Deep tunnelling of CD₃ in methyl propargyl ether

The CD₃ group of methyl propargyl ether (SMILES C#CCOC), with the dihedral C–C–O–C near 180°, turns about its C–O bond. In cm⁻¹, on 2π-periodic functions,

H = −3.71 d²/dφ² + V, V = 925(1 − cos 3φ)/2 − 3(1 − cos 6φ)/2.

V was fitted to MP2/def2-TZVP energies along a relaxed scan, and F = 3.71 comes from the reduced moment of inertia; the rounded numbers define H.

The ground state, of energy E₀, has period 2π/3. The lowest level whose state gains a phase exp(2πi/3) over that angle lies higher by δ. Bound δ without subtracting two energies. All claims are about this model, not about experiment.

Bounds on E₀, δ and the integrals M and R are rounded outwards (lower ones down, upper ones up), but the tabulated q± and ψ± to the nearest. Ratios, percentages and bounds on δ come from the printed numbers.

Put θ = 3φ, let ψ be the ground state, and write M = ∫ψ² dθ and R = ∫ψ⁻² dθ over one period. Write the other state as fψ, with f(θ + 2π) = exp(2πi/3)f(θ). Then δ = min 33.39∫ψ²|f′|²/∫ψ²|f|². Over any period f changes by √3|f|, so by Cauchy–Schwarz 3|f|² ≤ R∫ψ²|f′|², and δ ≥ 100.17/(MR). Since 4·3 < 925, V rises all the way from θ = 0 to π, and ψ falls. Now try f = 1 + (exp(2πi/3) − 1)t, with t(θ) = R⁻¹∫₀^θ ψ⁻². It has |f|² = 1 − 3t(1 − t), and ψ²t ≤ θ/R up to π, so ∫ψ²|f|² ≥ M − 3π²/R and δ ≤ 100.17/(MR − 3π²).

A rough E₀ is enough. With c = cos θ, exp(2.5c) has local energy 250.8125 − 379.025c + 211.6875c² ≥ 81.1, which is Barta's lower bound. The state cos^10(θ/2) has ⟨c⟩ = 10/11 and energy 33.39·10²/76 + 925/22 − 3·21/(11·12) ≈ 43.93 + 42.05 − 0.48. So 81.1 ≤ E₀ ≤ 85.6.

Start at the barrier top with ψ = 1, ψ′ = 0, and follow ψ″ = qψ, q = (V − E₀)/33.39, into the well. By Sturm's comparison a larger q makes ψ larger. On 4 steps of 45°, use q₊ = (max V − 81.1)/33.39 or q₋ = (min V − 85.6)/33.39, with values of ψ± at each step's end:

θ | V | q₋ | q₊ | ψ₋ | ψ₊
180° to 135° | 925.0 to 788.0 | 21.04 | 25.27 | 18.4 | 25.9
135° to 90° | 788.0 to 459.5 | 11.20 | 21.17 | 301 | 1010
90° to 45° | 459.5 to 134.0 | 1.448 | 11.33 | 1360 | 16700
45° to 0° | 134.0 to 0.0 | −2.564 | 1.583 | held | 77500

The first entries are cosh(4.587π/4) and cosh(5.027π/4). ψ₋ is held constant from the step on which it would turn down, since the true ψ keeps rising. Integrating exactly, M ≤ 2∫ψ₊² ≤ 3.55×10⁹ and R ≤ 2∫ψ₋⁻² ≤ 0.437, which already proves δ ≥ 6.45×10⁻⁸ cm⁻¹. The table refines the steps, and its starred rows use 85.236 ≤ E₀ ≤ 85.24, from 11 plane waves and a Schur complement.

steps | M | R | δ | upper/lower | time
4 | [4010000, 3.55×10⁹] | [0.397, 0.437] | [6.45×10⁻⁸, 6.30×10⁻⁵] | 980 | 1 ms
20 | [9.33×10⁷, 3.84×10⁸] | [0.3983, 0.4016] | [6.49×10⁻⁷, 2.70×10⁻⁶] | 4.2 | 2 ms
100 | [1.58×10⁸, 2.31×10⁸] | [0.3987, 0.4003] | [1.08×10⁻⁶, 1.60×10⁻⁶] | 1.48 | 10 ms
500 | [1.76×10⁸, 2.09×10⁸] | [0.3989, 0.4001] | [1.19×10⁻⁶, 1.43×10⁻⁶] | 1.20 | 40 ms
2500 | [1.80×10⁸, 2.05×10⁸] | [0.3989, 0.4001] | [1.22×10⁻⁶, 1.40×10⁻⁶] | 1.15 | 200 ms
2500* | [1.818×10⁸, 1.838×10⁸] | [0.399924, 0.399941] | [1.362×10⁻⁶, 1.378×10⁻⁶] | 1.012 | 200 ms
20000* | [1.8264×10⁸, 1.8291×10⁸] | [0.3999311, 0.3999339] | [1.3693×10⁻⁶, 1.3714×10⁻⁶] | 1.0015 | 1.6 s

At 2500 steps the rough E₀ accounts for 91% of ln(upper/lower). In the end E₀ is known to 0.004 cm⁻¹ and δ to 2.1×10⁻⁹, or 0.15% of itself; subtraction would need both levels to 11 digits (uncertified, it gives 1.3703×10⁻⁶). Half a tunnelling period of the CD₃ group in methyl propargyl ether is about 1.2×10⁻⁵ s. Mathieu's deep-well formula 200.34·√(2/π)·s^(3/4)·exp(−4√s), with s = 925/33.39 ≈ 27.7029 and the term −3(1 − cos 6φ)/2 ignored, gives 1.39×10⁻⁶, or 1.02 times the lower bound.

Gaps and ratios use the printed bounds unless stated. Intermediate decimals and uncertified values are each rounded from full precision. The final bounds are the row with 20000 steps, and the worked staircase is the first row.